17 spin-polarized electrons on Haldane's sphere at 2l = 31 with gate-screened repulsion

N = 17 spin-polarized electrons share the 32 orbitals of one Landau level on a sphere, a finite shell with l = 31/2. That is one flux quantum below the value 2l = 2 N − 2 of the composite-fermion liquid ν = 1/2 state. With n_m the number of pairs of angular momentum 2l − m (m odd), and Haldane's pseudopotentials V_m as coefficients,
H = 0.2494 n₁ + 0.1065 n₃ + 0.0655 n₅ + 0.0466 n₇ + 0.0361 n₉ + 0.0295 n₁₁ + 0.0251 n₁₃ + 0.022 n₁₅ + 0.0197 n₁₇ + 0.0181 n₁₉ + 0.0168 n₂₁ + 0.0159 n₂₃ + 0.0152 n₂₅ + 0.0148 n₂₇ + 0.0145 n₂₉ + 0.0144 n₃₁.
These are the rounded values for 1/r − 1/√(r² + 16) (in units of e²/εℓ) in the n = 0 Landau level, with r the chord in magnetic lengths ℓ and radius √(31/2). There is no neutralizing background. Bound the ground-state energy E.

Bounds are rounded outwards (lower ones down, upper ones up), and the certificate's constant down. Gaps come from the printed numbers, and the shares of the excess are rounded to sum to 100%.

The 16 numbers n_m ≥ 0 sum to 136. Spread evenly over the pair states they give 9.211, the mean energy of all 5.7×10⁸ states. The occupations 01111100000001111111100000011110 of the L_z orbitals give E ≤ 8.310. An unrestricted determinant (0.3 s) gives E ≤ 8.196. Gaps to the best upper bound are given as shares of the 1.015 gained below that mean.

Minimizing ⟨H⟩ over mean n_m, under conditions that every state obeys, bounds E from below. The rank-k density multipole has the square G_k = 17 + 2 Σ R_k(m) n_m ≥ 0, where the 6j symbol in R_k(m) = 32(−1)^m{31/2 31/2 31−m; 31/2 31/2 k} makes it a polynomial in x = (31 − m)(32 − m)/511.5 − 1: R₁ = x, R₂ = (1023 x² + 2 x − 341)/680. The 15 holes form h_m = n_m − (1/16) w_m ≥ 0 pairs in a channel of w_m states, so n₁ ≥ 61/16, n₃ ≥ 57/16, n₅ ≥ 53/16 and so on.
With G₁ alone, the minimum 4.633 has n₉ ≈ 94.14 and n₁₁ ≈ 41.86, where R₁ ≈ −0.011, −0.179 and G₁ = 0. Dually, with rounded multipliers, every V_m ≥ 0.0365 + 0.0393 R₁, and Σ R_k n_m ≥ −8.5, so E ≥ 136·0.0365 − 8.5·0.0393 ≥ 4.629.
With G₁ and G₂ alone, the minimum 5.906 has n₅ ≈ 33.40, n₇ ≈ 69.62 and n₃₁ ≈ 32.98, where R₂ ≈ −0.292, −0.456, 1.000 and G₁ = G₂ = 0. Dually, again with rounded multipliers, every V_m ≥ 0.0497 + 0.0679 R₁ + 0.0326 R₂, so E ≥ 136·0.0497 − 8.5·0.1005 ≥ 5.904.
With G₁, …, G₃ alone, the minimum 6.870 has n₃ ≈ 23.25, n₅ ≈ 48.12, n₁₇ ≈ 45.86 and n₁₉ ≈ 18.77, where R₃ ≈ −0.374, −0.435, 0.376, 0.207 and G₁ = G₂ = G₃ = 0.
With G₁, …, G₄ alone, the minimum 7.170 has n₃ ≈ 40.88, n₅ ≈ 15.98, n₁₃ ≈ 43.10, n₁₅ ≈ 22.29 and n₃₁ ≈ 13.75, where R₄ ≈ −0.413, −0.076, 0.024, −0.233, 1.000 and G₁ = G₂ = G₃ = G₄ = 0.
Each row gives the bound, and the multipole that its minimum violates most, both from unrounded n_m.
conditions | E ≥ | gap | worst multipole | time
G_k, k ≤ 1 | 4.633 | 351% | G₂ = −115 | <1 ms
G_k, k ≤ 2 | 5.906 | 226% | G₃ = −113 | <1 ms
G_k, k ≤ 3 | 6.870 | 131% | G₄ = −62 | <1 ms
G_k, k ≤ 4 | 7.170 | 101% | G₅ = −51 | 1 ms
G_k, k ≤ 5 | 7.342 | 84% | G₁₃ = −26 | 2 ms
G_k, k ≤ 6 | 7.381 | 80% | G₉ = −19 | 2 ms
G_k, k ≤ 8 | 7.381 | 80% | G₉ = −19 | 3 ms
G_k, k ≤ 10 | 7.383 | 80% | G₂₂ = −23 | 4 ms
G_k, k ≤ 12 | 7.386 | 80% | G₁₃ = −28 | 6 ms
G_k, k ≤ 16 | 7.480 | 71% | G₂₅ = −4.0 | 10 ms
G_k, k ≤ 20 | 7.480 | 71% | G₂₅ = −4.0 | 10 ms
G_k, k ≤ 28 | 7.482 | 70% | all ≥ 0 | 20 ms
all G_k, holes | 7.487 | 70% | all ≥ 0 | 30 ms
Onsager's choice, subtracting the potential's own multipole expansion, gives 5.326 (gap 283%).

A rounded certificate for the full linear program subtracts
0.05587 G₁ + 0.0446 G₂ + 0.02654 G₃ + 0.0115 G₄ + 0.00297 G₅ + 0.0008 G₁₁ + 0.00141 G₁₂ + 0.00155 G₁₃ + 0.00093 G₁₄ + 0.00048 G₁₅ + 0.03837 h₁ + 0.00188 h₇ + 0.00021 h₁₉ + 0.00068 h₂₉ + 0.00164 h₃₁
from H, leaving the constant −2.340364 and pair energies ≥ 0.072256. So E ≥ 136·0.072256 − 2.340364 ≥ 7.486. The best trial state's excess of 0.710 over that sits, by unrounded values, in h₁ (38%), G₃ (17%), G₂ (16%), G₄ (11%), G₁ (7%) and G₅ (3%), with the other 8% in smaller terms. The unrounded certificate, which isn't printed, proves the stronger 7.487.

For cubic O, O†O + OO† has no three-body part, so it constrains the n_m too. Its positivity for O = a†a†a† (T1: 42 blocks up to 5×5, 50 ms) gives 7.687 (gap 50%). Adding O = a†a†a (T2: 46 blocks up to 16×16, 0.3 s) gives 7.811 (gap 38%). In all, 7.811 ≤ E ≤ 8.196, with the lower bound from the run with T2, whose own certificate isn't printed.

The mean n_m for m ≤ 19 at each optimum, and the structure factor from all the unrounded n_m (uncertified):
m | x | spread evenly | linear program | + T1, T2 | best trial
1 | 0.82 | 16.73 | 3.81 | 7.64 | 10.76
3 | 0.59 | 15.63 | 33.83 | 23.99 | 19.55
5 | 0.37 | 14.53 | 11.04 | 15.45 | 15.89
7 | 0.17 | 13.44 | 3.06 | 10.26 | 11.26
9 | −0.01 | 12.34 | 15.13 | 11.09 | 11.56
11 | −0.18 | 11.24 | 14.53 | 12.65 | 12.80
13 | −0.33 | 10.15 | 17.92 | 12.15 | 11.94
15 | −0.47 | 9.05 | 4.34 | 10.21 | 9.52
17 | −0.59 | 7.95 | 7.54 | 7.94 | 7.34
19 | −0.70 | 6.85 | 1.56 | 6.26 | 6.24
G_k/17 for k = 1, …, 12, linear program: 0, 0, 0, 0, 0, 1.01, 3.07, 1.40, 0.82, 0.42, 0, 0.
+ T1, T2: 0.00, 0.04, 0.11, 0.21, 0.38, 1.38, 1.45, 1.02, 0.75, 0.54, 0.40, 0.29.
Best trial: 0.05, 0.15, 0.27, 0.39, 0.50, 0.95, 1.21, 0.67, 0.62, 0.57, 0.51, 0.43.

Adding ⟨H⟩ ≤ 8.196 and extremizing each quantity proves that every ground state has 7.54 ≤ ⟨n₁⟩ ≤ 12.68, 9.98 ≤ ⟨n₃⟩ ≤ 25.60, 2.08 ≤ ⟨G₇⟩ ≤ 38.74 and G₁ ≤ 6.09. As L(L + 1) = 255.75 G₁, its angular momentum is L ≤ 77/2, out of a possible 255/2.